A sum of squares for spinless fermions on a graph of six sites and seven bonds

The c are fermion operators, and n = c†c. There are N particles. Enclose the lowest eigenvalue E₀ of
  (a) H = 4n₁n₂ + 4n₁n₃ + 4n₂n₃ + 4n₃n₄ + 4n₄n₅ + 4n₄n₆ + 4n₅n₆ − (3c†₁c₂ + 3c†₁c₃ + 3c†₂c₃ + 3c†₃c₄ + 3c†₄c₅ + 3c†₄c₆ + 3c†₅c₆ + h.c.); N = 2
  (b) H = 4n₁n₂ + 4n₁n₃ + 4n₂n₃ + 4n₃n₄ + 4n₄n₅ + 4n₄n₆ + 4n₅n₆ − (2c†₁c₂ + c†₁c₃ + c†₂c₃ + 2c†₃c₄ + c†₄c₅ + c†₄c₆ + 2c†₅c₆ + h.c.); N = 2

Bounds are rounded outwards (lower ones down, upper ones up). Unless stated otherwise, percentages come from the rounded numbers as printed.

(a) The aim is to write the energy as a constant plus squares A†A, whose means cannot be negative. H is unchanged by complex conjugation and the site permutations (1 5 2 6)(3 4) and (1 2). Average the ground state over the group that these generate, and write ≃ between operators that then have equal means. Then H ≃ −12c†₁c₂ − 24c†₁c₃ − 6c†₃c₄ + 8n₁n₂ + 16n₁n₃ + 4n₃n₄. Take
  A₁ = c₃ − 4c₄ + 4c₆ − n₃c₄
    A₁†A₁ = n₃ + 16n₄ + 16n₆ + 9n₃n₄ − (4c†₃c₄ − 4c†₃c₆ + 16c†₄c₆ + 4n₃c†₄c₆ + h.c.) ≃ 16n₁ + 17n₃ − 32c†₁c₃ + 8c†₁c₄ − 8c†₃c₄ + 9n₃n₄ − 8n₄c†₁c₃
  A₂ = 4c†₁ + 4c†₂ + 4c†₃ + c†₄ − n₄c†₃
    A₂†A₂ = 49 − 16n₁ − 16n₂ − 16n₃ − 8n₄ + 7n₃n₄ − (16c†₁c₂ + 16c†₁c₃ + 4c†₁c₄ + 16c†₂c₃ + 4c†₂c₄ + 3c†₃c₄ − 4n₄c†₁c₃ − 4n₄c†₂c₃ + h.c.) ≃ 49 − 32n₁ − 24n₃ − 32c†₁c₂ − 64c†₁c₃ − 16c†₁c₄ − 6c†₃c₄ + 7n₃n₄ + 16n₄c†₁c₃
  A₃ = 5 − 9n₁ − 5n₃ + 5c†₁c₂ − 5c†₂c₁ + 2c†₃c₄ − 3c†₄c₃ + 3n₄n₅
    A₃†A₃ = 25 + 16n₁ + 25n₂ − 16n₃ + 4n₄ − 50n₁n₂ + 90n₁n₃ − 13n₃n₄ + 39n₄n₅ − 54n₁n₄n₅ − 30n₃n₄n₅ − (45c†₁c₂ + 15c†₃c₄ − 9n₁c†₃c₄ + 9n₅c†₃c₄ + 25c†₁c†₃c₄c₂ − 25c†₁c†₄c₃c₂ + h.c.) ≃ 25 + 41n₁ − 12n₃ − 90c†₁c₂ − 30c†₃c₄ − 50n₁n₂ + 129n₁n₃ − 13n₃n₄ − 30n₁n₃n₄ − 54n₁n₃n₅
  (Σn − 2) ≃ −2 + 4n₁ + 2n₃, whose mean is 0
Let W = 6A₁†A₁ + 3A₂†A₂ + A₃†A₃ − 10(Σn − 2), and compare it with the energy term by term:
operator | coefficient in W | in 16H
c†₁c₂ | 3·(−32) − 90 = −186 | −192
c†₁c₃ | 6·(−32) + 3·(−64) = −384 | −384
c†₃c₄ | 6·(−8) + 3·(−6) − 30 = −96 | −96
n₁n₂ | −50 | 128
n₁n₃ | 129 | 256
n₃n₄ | 6·9 + 3·7 − 13 = 62 | 64
n₃ | 6·17 + 3·(−24) − 12 − 10·2 = −2 | 0
c†₁c₄ | 6·8 + 3·(−16) = 0 | 0
n₁ | 6·16 + 3·(−32) + 41 − 10·4 = 1 | 0
n₄c†₁c₃ | 6·(−8) + 3·16 = 0 | 0
n₁n₃n₅ | −54 | 0
n₁n₃n₄ | −30 | 0
1 | 3·49 + 25 − 10·(−2) = 192 | 0
So 16H ≃ W − 192 − n₁ + 2n₃ − 6c†₁c₂ + 178n₁n₂ + 127n₁n₃ + 2n₃n₄ + 30n₁n₃n₄ + 54n₁n₃n₅. As ⟨W⟩ ≥ 0 and products of n's have means in [0, 1] and the other terms in [−½, ½], E₀ ≥ (−192 − 1 − 3)/16 = −49/4 = −12.25.

For an upper bound, fill the orthogonal orbitals (−2, −2, −1, 1, 2, 2) and (1, 1, 1, 1, 1, 1). Then γᵢⱼ = ⟨c†ᵢcⱼ⟩ is the sum of vᵢvⱼ/|v|² over the orbitals v, so γ₁₁ = γ₂₂ = γ₅₅ = γ₆₆ = γ₁₂ = γ₅₆ = 7/18, γ₃₃ = γ₄₄ = 2/9, γ₁₃ = γ₂₃ = γ₄₅ = γ₄₆ = 5/18, γ₃₄ = 1/9. By Wick's theorem, ⟨nᵢnⱼ⟩ = γᵢᵢγⱼⱼ − γᵢⱼ², so ⟨n₁n₂⟩ = ⟨n₅n₆⟩ = 0, ⟨n₁n₃⟩ = ⟨n₂n₃⟩ = ⟨n₄n₅⟩ = ⟨n₄n₆⟩ = 1/108, ⟨n₃n₄⟩ = 1/27. This gives −12·(7/18) − 24·(5/18) − 6·(1/9) = −12 from the hopping and 16·(1/108) + 4·(1/27) = 8/27 from the interaction. So ⟨H⟩ = −316/27 ≤ −11.7037.

Hence −12.25 ≤ E₀ ≤ −11.7037, a gap of 4.6% of the energy that the trial state gains by hopping (12). Numerically (uncertified) E₀ ≈ −11.9738, so the lower bound has 51% of the slack. Of the unrounded lower bound's slack in the ground state, in shares rounded to add up, the squares in turn hold 3%, 3%, 25%, and the leftover terms 69%.

(b) Average as before. Then H ≃ −8c†₁c₂ − 8c†₁c₃ − 4c†₃c₄ + 8n₁n₂ + 16n₁n₃ + 4n₃n₄. Take
  A₁ = c₁ − c₂ + n₁c₂ − n₂c₁
    A₁†A₁ = n₁ + n₂ − 2n₁n₂ − (c†₁c₂ + h.c.) ≃ 2n₁ − 2c†₁c₂ − 2n₁n₂
  A₂ = 5c†₁ + 5c†₂ + 4c†₃ + c†₄ − n₃c†₄ − 2n₄c†₃
    A₂†A₂ = 67 − 25n₁ − 25n₂ − 17n₃ − 13n₄ + 13n₃n₄ − (25c†₁c₂ + 20c†₁c₃ + 5c†₁c₄ + 20c†₂c₃ + 5c†₂c₄ − 5n₃c†₁c₄ − 5n₃c†₂c₄ − 10n₄c†₁c₃ − 10n₄c†₂c₃ + h.c.) ≃ 67 − 50n₁ − 30n₃ − 50c†₁c₂ − 80c†₁c₃ − 20c†₁c₄ + 13n₃n₄ + 20n₃c†₁c₄ + 40n₄c†₁c₃
  A₃ = 4n₄ − c†₄c₃ − 3c†₄c₆ + 2n₃n₄
    A₃†A₃ = n₃ + 16n₄ + 9n₆ + 19n₃n₄ − 9n₄n₆ − (4c†₃c₄ − 3c†₃c₆ + 12c†₄c₆ + 6n₃c†₄c₆ + 3n₄c†₃c₆ + h.c.) ≃ 9n₁ + 17n₃ − 24c†₁c₃ + 6c†₁c₄ − 8c†₃c₄ − 9n₁n₃ + 19n₃n₄ − 6n₃c†₁c₄ − 12n₄c†₁c₃
  A₄ = 3 − 3n₁ − 3n₂ − 3n₃ + c†₃c₄ − c†₄c₃ (a G condition, as squares of one-body operators are called)
    A₄†A₄ = 9 − 9n₁ − 9n₂ − 8n₃ + n₄ + 18n₁n₂ + 18n₁n₃ + 18n₂n₃ − 2n₃n₄ − (3c†₃c₄ + h.c.) ≃ 9 − 18n₁ − 7n₃ − 6c†₃c₄ + 18n₁n₂ + 36n₁n₃ − 2n₃n₄
  (Σn − 2) ≃ −2 + 4n₁ + 2n₃, whose mean is 0
Let W = 165A₁†A₁ + 3A₂†A₂ + 10A₃†A₃ + 27A₄†A₄ + 54(Σn − 2):
operator | in W | in 60H
c†₁c₂ | 165·(−2) + 3·(−50) = −480 | −480
c†₁c₃ | 3·(−80) + 10·(−24) = −480 | −480
c†₃c₄ | 10·(−8) + 27·(−6) = −242 | −240
n₁n₂ | 165·(−2) + 27·18 = 156 | 480
n₁n₃ | 10·(−9) + 27·36 = 882 | 960
n₃n₄ | 3·13 + 10·19 + 27·(−2) = 175 | 240
n₁ | 165·2 + 3·(−50) + 10·9 + 27·(−18) + 54·4 = 0 | 0
n₄c†₁c₃ | 3·40 + 10·(−12) = 0 | 0
c†₁c₄ | 3·(−20) + 10·6 = 0 | 0
n₃c†₁c₄ | 3·20 + 10·(−6) = 0 | 0
n₃ | 3·(−30) + 10·17 + 27·(−7) + 54·2 = −1 | 0
1 | 3·67 + 27·9 + 54·(−2) = 336 | 0
So 60H ≃ W − 336 + n₃ + 2c†₃c₄ + 324n₁n₂ + 78n₁n₃ + 65n₃n₄. Thus E₀ ≥ (−336 − 1)/60 = −337/60 ≥ −5.6167.

For an upper bound, fill the orthogonal orbitals (1, 1, 1, 1, 1, 1) and (2, 2, 1, −1, −2, −2). Then γ₁₁ = γ₂₂ = γ₅₅ = γ₆₆ = γ₁₂ = γ₅₆ = 7/18, γ₃₃ = γ₄₄ = 2/9, γ₁₃ = γ₂₃ = γ₄₅ = γ₄₆ = 5/18, γ₃₄ = 1/9. By Wick's theorem, ⟨n₁n₂⟩ = ⟨n₅n₆⟩ = 0, ⟨n₁n₃⟩ = ⟨n₂n₃⟩ = ⟨n₄n₅⟩ = ⟨n₄n₆⟩ = 1/108, ⟨n₃n₄⟩ = 1/27. This gives −8·(7/18) − 8·(5/18) − 4·(1/9) = −52/9 from the hopping and 16·(1/108) + 4·(1/27) = 8/27 from the interaction. So ⟨H⟩ = −148/27 ≤ −5.4814.

Hence −5.6167 ≤ E₀ ≤ −5.4814, a gap of 2.3% of the energy that the trial state gains by hopping (5.778). Numerically E₀ ≈ −5.5426, so the lower bound has 55% of the slack. The squares hold 0%, 4%, 6%, 24%, and the leftover terms 66%.